Particular solutions in a notched heptagon

The vertices are A(0, 0), B(4, 1), C(6, 3), D(4, 4), E(1, 4), F(0, 1) and G(2, 2), anticlockwise. Enclose the lowest eigenvalues of the continuum −∇² with hard walls.

Bounds are rounded outwards (lower ones down, upper ones up), and the relative error ε is rounded up.

In polar coordinates about a corner, with θ = 0 on the next side and continuous across the polygon, write [ν] = J_ν(1.34r) sin νθ. If ν is a multiple of 180°/angle, this vanishes on both adjacent sides. The sum u of the terms below solves −∇²u = 1.34²u exactly, and is fitted to be small on the walls. Every fit starts from an accurate finite-element estimate of the level.

corner | angle | terms | r, θ at (3.5, 2.5) | value there
A | 30.96° | 2.09[5.813] | 4.301, 21.5° | 0.41522
B | 149.04° | 1.03[1.208] − 0.87[2.416] − 0.78[3.623] | 1.581, 63.4° | 0.49230
C | 71.57° | −3.31[2.515] | 2.550, 37.9° | −1.48389
D | 153.43° | 0.35[1.173] + 0.24[2.346] − 1.56[3.519] | 1.581, 71.6° | 0.32675
E | 108.43° | −0.2[1.660] − 1.52[3.320] | 2.915, 77.5° | 0.52342
F | 45° | 1.33[4] | 3.808, −3.4° | −0.12256
G | 341.57° | 1.12[0.527] + 0.11[1.054] − 0.66[1.581] + 0.14[2.108] + 0.46[2.635] − 0.27[3.162] | 1.581, 153.4° | 0.84854

side | u at its midpoint, corner by corner | proved bound on its size along the side
AB | 0.280 + 0.210 − 0.561 − 0.041 + 0.092 = −0.020 | 0.038
BC | 0.5290 − 0.2555 + 0.3786 − 0.2325 − 0.4099 = 0.0097 | 0.018
CD | 0.540 − 0.460 + 0.222 − 0.290 = 0.012 | 0.048
DE | −0.616 + 0.123 − 0.416 + 0.529 + 0.391 = 0.011 | 0.028
EF | 0.016 − 0.282 + 0.981 − 0.643 − 0.075 = −0.003 | 0.023
FG | −0.0090 + 0.0398 + 0.8792 − 0.4503 − 0.4493 = 0.0104 | 0.011
GA | 0.0096 + 0.8375 − 0.2951 − 0.5510 − 0.0098 = −0.0088 | 0.013

On the disc of radius 1.4 about (3.5, 2.5), the angular mean of u is 0.9998 J₀(1.34r), whose square integrates to 0.9998²π×1.4²(J₀² + J₁²), with J₀ = 0.2958 and J₁ = 0.5816 at the rim. So ‖u‖ ≥ 1.61. Then ε = (wall maximum)√area/‖u‖ ≤ 0.048√14.5/1.61 ≤ 0.12, and Moler–Payne puts a level between 1.34²/(1 ± ε), in [1.60, 2.05]. It is λ₁, since finite elements prove λ₂ ≥ 3.62. Longer sums, with the wavenumber refitted, give:

terms | relative error ε | lower | upper | time
24 | 0.053 | 1.72 | 1.92 | 0.3 s
32 | 0.0091 | 1.805 | 1.839 | 0.3 s
40 | 0.00096 | 1.8199 | 1.8235 | 0.4 s
48 | 0.00034 | 1.8210 | 1.8224 | 0.5 s

With one corner left out and all 40 terms placed at the others, ε is useless without G (ν = 0.527), 0.043 without B (ν = 1.208), 0.041 without D (ν = 1.173), 0.0072 without E (ν = 1.660), 0.0034 without A (ν = 5.813), 0.0017 without F (ν = 4) and 0.0014 without C (ν = 2.515).

Higher levels are enclosed in the same way, and numbered by finite-element bounds on their neighbours.

level | the one before ≤ | the next ≥ | ε, 48 terms | enclosure
2 | 1.83 | 4.59 | 0.00048 | 3.6777 to 3.6814
3 | 3.68 | 5.93 | 0.00053 | 4.6461 to 4.6512
4 | 4.65 | 7.41 | 0.00055 | 6.0049 to 6.0116